The ground-state spin of Fe₈ as a sulfide-bridged doubly bridged double cubane

Sites 1, 2, 7, 8 are Fe²⁺ (s = 2); sites 3, 4, 5, 6 are Fe³⁺ (s = 5/2). H = Σ J Sᵢ·Sⱼ over 14 bonds (model values, cm⁻¹):
J = 300 on 3–4, 5–6
J = 250 on 3–6, 4–5
J = 200 on 1–3, 1–4, 2–3, 2–4, 5–7, 5–8, 6–7, 6–8
J = 100 on 1–2, 7–8
Without diagonalizing, which total spin from 0 to 18 has the least energy E(S)? M is the total Sᶻ.

Bounds are rounded outwards (lower ones down, upper ones up). Differences and the percentage come from the printed bounds.

Lieb–Mattis fails on the loop 1–2–3–1, with its 3 antiferromagnetic bonds. A best collinear state turns 2, 3, 5, 7 down and frustrates 1–4, 2–3, 5–7, 6–8, for an energy −15675 + 2×4000 = −7675 and |M| = 0.

S(A) sums the spins on the sites A, and a ⊗ b → c gives the sizes of two spins and of their sum. In a coupled state Sᵢ acts as gᵢS(A) (projection theorem), with g = 1 at first. Joining A to B adds the energy K times the product S(A)·S(B), where K = Σ J gᵢgⱼ over the bonds between them:
  Align S(3,5) to 5: g = 1/2.
  Align S(4,6) to 5: g = 1/2.
  S₇ with S₈, 2 ⊗ 2 → 0: product (0 − 6 − 6)/2 = −6, K = 100, energy −600.
  S₁ with S₂, 2 ⊗ 2 → 0: product (0 − 6 − 6)/2 = −6, K = 100, energy −600.
  S(3,5) with S(4,6), 5 ⊗ 5 → 0: product (0 − 30 − 30)/2 = −30, K = 2×300×(1/2)×(1/2) + 2×250×(1/2)×(1/2) = 275, energy −8250.
So min E ≤ −2×600 − 8250 = −9450, with S = 0. A matrix-product state certifies E(0) ≤ −9829.8. Any sector with a lower bound above that is out.

Split H − 800M into solvable pieces, whose minima add up to a lower bound. M′ is a piece's own M:
  −100 S₁·S₂ is least at 2 ⊗ 2 → 4: 100×(−4) = −400; likewise S₇·S₈
  150 S₃·S₆ is least at 5/2 ⊗ 5/2 → 0: 150×(−8.75) = −1312.5; likewise S₄·S₅
  100 S(1,2,3,4)² − 800M′ is least at spin 3: 100×12 − 800×3 = −1200; likewise S(5,6,7,8)²
  100 S(3,5)·S(4,6) is least at 5 ⊗ 5 → 0: 100×(−30) = −3000
Bonds in several pieces get their full J: 200 − 100 = 100 on 1–2; 200 + 100 = 300 on 3–4; 150 + 100 = 250 on 3–6 (and bonds equivalent by symmetry). The pieces' fields total 800 on every site. Subtract the squares' s(s+1) terms, 5900. The sum is −2×400 − 2×1312.5 − 2×1200 − 3000 − 5900 = −14725, so at M = S, E(S) ≥ −14725 + 800S. That reaches −9829.8 at S ≈ 6.12, and excludes S ≥ 7.

A moment bound minimizes ⟨H⟩ requiring only ⟨O†O⟩ ≥ 0 for spin polynomials O of a given degree (at degree 3, scalars and vectors on connected sites), and that S² acts as S(S+1) in the moments used. Optimality adds two facts about a sector's lowest state: ⟨[H, Sᵢ·Sⱼ×Sₖ]⟩ = 0, and ⟨[O, [H, O]]⟩ ≥ 0 for O = Σ c Sᵢ·Sⱼ. Certified bounds on E(S) (costs are for S = 0), with a dash where one wasn't run:
S | multiplets | degree 1 (7 moments, <0.1 s) ≥ | degree 2 (67, <0.1 s) ≥ | + optimality (67, 0.1 s) ≥ | + degree 3 (278, 0.9 s) ≥ | trial ≤
0 | 1650 | −11625.1 | −10049.0 | −9972.5 | −9831.9 | −9829.8
1 | 4735 | −11566.2 | −9996.8 | −9925.3 | −9781.4 | −9769.4
2 | 7221 | −11448.6 | −9888.1 | −9822.2 | – | –
3 | 8844 | −11272.1 | −9721.8 | – | – | –
4 | 9500 | −11036.8 | −9494.0 | – | – | –
5 | 9250 | −10742.7 | −9199.5 | – | – | –
6 | 8290 | −10389.8 | −8827.1 | – | – | –
The spins not listed are already excluded.

Degree 1 removes none; degree 2 removes S = 3 to 6; optimality removes S = 2; degree 3 removes S = 1. E(0) is enclosed to 2.1 cm⁻¹ (0.021% of 9829.8). So the ground state has S = 0, as the collinear state suggests. The lowest level of another spin lies between −9822.2 + 9829.8 = 7.6 and −9769.4 + 9831.9 = 62.5 cm⁻¹ higher.

Uncertified, symmetrized ⟨Sᵢ·Sⱼ⟩ at S = 0 in the last relaxation (trial state in brackets), for one bond of each symmetry class: 3.99 (4.00) on 1–2, −3.33 (−3.33) on 1–3, −2.84 (−2.84) on 3–4, −7.20 (−7.20) on 3–6.